Weighted clusters for the spin-1/2 Heisenberg model in a field on a 1/3-depleted square lattice, J = (1, 1, 0.5), h = 0.6

Spins 1/2 sit on an infinite square lattice with 1/3 of its sites removed. Its 2D cell has four sites (A1, A2, B, C), and A2(−1,1) is A2 shifted by (−1,1) cells. Each cell's five bonds form three symmetry classes:
class 1, J₁ = 1: A1–B, A2–B (making three-site paths)
class 2, J₂ = 1: A1–A2(−1,1) (making dimers)
class 3, J₃ = 0.5: A1–C, A2–C(0,−1) (making three-site paths)
H = Σ J Sᵢ·Sⱼ − h Σ Sᶻᵢ counts each bond once, with h = 0.6 and ħ = 1. Bound the ground-state energy per site, e.

Bounds are rounded outwards (lower ones down, upper ones up), and the levels in the term-by-term sum down. Unless stated otherwise, gaps and percentages come from the printed numbers.

Let c₁, c₂, c₃ be the means of ⟨S·S⟩ over each class and m(A), m(B), m(C) those of ⟨Sᶻ⟩ over each letter's sites. Then e = 0.5 c₁ + 0.25 c₂ + 0.25 c₃ − 0.3 m(A) − 0.15 m(B) − 0.15 m(C). Let each bond take the field 0.24 |J| from an A site, 0.3 |J| from a B site and 0.6 |J| from a C site. One bond splits by its total Sᶻ, with levels −0.25 ± √0.2509, −0.02, 0.52 in class 1; −0.75, 0.25, 0.01, 0.49 in class 2; −0.125 ± √0.0706, −0.085, 0.335 in class 3. Term by term, e ≥ −(1/2) × 0.7509 − (1/4) × 0.75 − (1/2) × 0.3908 > −0.7584.

Any state bounds e from above. These repeat a unit along the given cell vectors, perhaps with commuting or disjoint gates on top, so that interval arithmetic can evaluate them on the infinite lattice.
optimized unit | repeated by | e ≤
eight unentangled spins | (2,0) (0,1) | −0.3082
eight spins with 10 commuting gates exp(−iθSᶻSᶻ), one a bond, in local axes | (2,0) (0,1) | −0.4111
one 16-site cluster | (2,−1) (0,2) | −0.4190
one 16-site cluster joined by two 4-site and two 3-site gates | (2,−1) (0,2) | −0.4316

For Anderson's cluster bound, spread one cell's total couplings, 2 for c₁, 1 for c₂, 1 for c₃, −1.2 for m(A), −0.6 for m(B) and −0.6 for m(C), over the matching terms in a cluster, to make an operator W. Averaged over its symmetry copies, ⟨W⟩ = 4e in the ground state, so e ≥ λ/4 for its lowest eigenvalue λ. The weights can be tuned, and other terms added with weights that cancel over equivalent places, since neither changes that average. These are six of 50 clusters tried with tuned weights, each the best trade-off of bound and simplicity in its size range, except V, picked as a weaker contrast:
I, A1 with its three neighbours and two further sites: A1, A2(−1,1), B, C, A2, B(−1,1)
II, a class-2 bond with its four neighbours and two further sites: A1, A2(−1,1), C, C(−1,0), B, B(−1,1), A2, A1(−1,1)
III, a class-2 bond with its four neighbours and four further sites: A1, A2(−1,1), C, C(−1,0), B, B(−1,1), A2, A1(−1,1), A1(1,−1), A2(−2,2)
IV, a class-2 bond with its four neighbours and six further sites: A1, A2(−1,1), C, C(−1,0), B, B(−1,1), A1(−1,0), A2(0,1), A2, A1(−1,1), A1(1,−1), A2(−2,2)
V, a decagon with two of its six neighbours: A1, B, A2, C(0,−1), A1(0,−1), A2(−1,0), B(−1,0), A1(−1,0), C(−1,0), A2(−1,1), C, C(−1,−1)
VI, a class-2 bond with its four neighbours and eight further sites: A1, A2(−1,1), C, C(−1,0), B, B(−1,1), A1(−1,0), A2(0,1), A2, A1(−1,1), B(−1,0), B(0,1), A1(1,−1), A2(−2,2)

The table has certified lower bounds on e, with the number of free weights in brackets. The gap is from a row's best bound to the best trial state's energy, relative to that energy's magnitude, 0.4316.
cluster | sites | bonds by class | equal weights | tuned weights | added pair terms | added three-site terms | gap | seconds
I | 6 | 3+1+1 | −0.4941 | −0.4657 (5) | −0.4623 (11) | −0.4615 (20) | 6.9% | 0.3
II | 8 | 4+1+2 | −0.4893 | −0.4550 (2) | −0.4549 (4) | −0.4549 (5) | 5.4% | 0.6
III | 10 | 4+3+2 | −0.5155 | −0.4512 (4) | −0.4504 (12) | −0.4489 (30) | 4.0% | 2
IV | 12 | 4+3+4 | −0.4868 | −0.4477 (6) | −0.4468 (16) | −0.4460 (35) | 3.3% | 7
V | 12 | 4+2+6 | −0.5025 | −0.4733 (6) | −0.4680 (18) | −0.4673 (45) | 8.3% | 5
VI | 14 | 6+3+4 | −0.5127 | −0.4473 (8) | −0.4457 (26) | not run | 3.3% | 24
On VI, tuned weights close 81% of the gap from −0.5127 and added pair terms 2.0%. The 10 sites of III beat the 12 of V by 0.0184.

Number the sites of IV from 1 to 12. Each row's terms share its weight evenly.
for | terms | equal weight | mean in a ground state of that W | tuned weight
c₁ | 1–5, 2–6 | 1 | −0.365 | 1.38
c₁ | 5–9, 6–10 | 1 | −0.456 | 0.62
c₂ | 1–2 | 1/3 | −0.365 | 0.86
c₂ | 9–11, 10–12 | 2/3 | −0.482 | 0.14
c₃ | 1–3, 2–4 | 0.5 | −0.280 | 0.84
c₃ | 3–8, 4–7 | 0.5 | −0.518 | 0.16
m(A) | 1, 2 | −0.3 | −0.051 | −0.91
m(A) | 7, 8 | −0.3 | −0.057 | −0.09
m(A) | 9, 10 | −0.3 | −0.145 | −0.19
m(A) | 11, 12 | −0.3 | 0.306 | −0.01
m(B) | 5, 6 | −0.6 | 0.224 | −0.6
m(C) | 3, 4 | −0.6 | 0.224 | −0.6
Equal weights let m(A) be −0.145 on site 9 but 0.306 on the equivalent site 11. Tuning gives these two terms the weights −0.095 and −0.0050, and both means become 0.024 in a mixture of the tuned W's lowest states. For total Sᶻ = 0, 1, 2, 3, 4, W's lowest levels are −1.7815, −1.7908, −1.7910, −1.7725, −1.6748, and no other sector goes below the least of them. With these rounded weights, interval Cholesky factorization proves W ≥ −1.7911, so e ≥ −0.4478. The table's −0.4477 comes from a separate certificate, with the weights tuned to seven decimals.

That optimum still tells apart operators that the lattice makes equivalent. Added terms equalize the sets (a), (b) and (c) in turn, each the best of up to four tried, using three of the ten further free weights.
set | added terms | mean just before its turn | weight
(a) | Sᶻ₂Sᶻ₉, Sᶻ₁Sᶻ₁₀ | −0.034 | −0.153
(a) | Sᶻ₁Sᶻ₁₁, Sᶻ₂Sᶻ₁₂ | −0.019 | 0.153
(b) | SˣSˣ + SʸSʸ on 1–2 | −0.290 | 0.264
(b) | SˣSˣ + SʸSʸ on 9–11, 10–12 | −0.301 | −0.264
(c) | SˣSˣ + SʸSʸ on 1–6, 2–5 | 0.142 | 0.127
(c) | SˣSˣ + SʸSʸ on 5–11, 6–12 | 0.132 | −0.127
The twelve earlier weights are now 1.425, 0.575, 0.743, 0.257, 0.837, 0.163, −0.908, −0.089, −0.173, −0.03, −0.6, −0.6. With this rounding, W ≥ −1.7879, so e ≥ −0.4470, a gain of 0.0008. With unrounded weights, the three steps bring 45.5%, 29.3% and 25.2% of the gain. The table's −0.4468 comes from a separate certificate, with all 16 free weights tuned to seven decimals.

The best lower bound is the table's entry for VI with added pair terms, whose certificate isn't printed. So −0.4457 ≤ e ≤ −0.4316, which is 0.1234 to 0.1375 below the unentangled state's −0.3082. Diagonalizing 16 sites with periods (2,0) (0,2) gives an uncertified −0.4444.
uncertified mean | optimum of cluster VI | best trial state | difference × coefficient in e
c₁ | −0.4254 | −0.4021 | 0.0117
c₂ | −0.4198 | −0.4176 | 0.0006
c₃ | −0.1852 | −0.1616 | 0.0059
m(A) | 0.0259 | 0.0271 | −0.0004
m(B) | 0.1093 | 0.1248 | −0.0023
m(C) | 0.3836 | 0.3931 | −0.0014
The last column adds up to 0.0141, which is cluster VI's gap.

Retuning cluster IV, without added terms, at other values of h gives these bounds, beside some of its uncertified means:
h | e ≥ | m(A) | m(B) | m(C)
0 | −0.4077 | 0.0001 | −0.0001 | −0.0002
0.2 | −0.4110 | −0.002 | 0.04 | 0.12
0.4 | −0.4244 | 0.01 | 0.08 | 0.28
0.8 | −0.4777 | 0.05 | 0.15 | 0.42
1 | −0.5137 | 0.07 | 0.19 | 0.44
1.4 | −0.6017 | 0.10 | 0.30 | 0.47
Used as a trial state at another h, the original ground state has energy e + (−0.5 m(A) − 0.25 m(B) − 0.25 m(C))(h − 0.6), which can't be below that row's bound. Since e ≤ −0.4316, h = 1 gives 0.5 m(A) + 0.25 m(B) + 0.25 m(C) ≤ (−0.5137 + 0.4316)/(−0.4) ≤ 0.206 and h = 0.2 gives 0.5 m(A) + 0.25 m(B) + 0.25 m(C) ≥ (−0.4110 + 0.4316)/0.4 ≥ 0.051.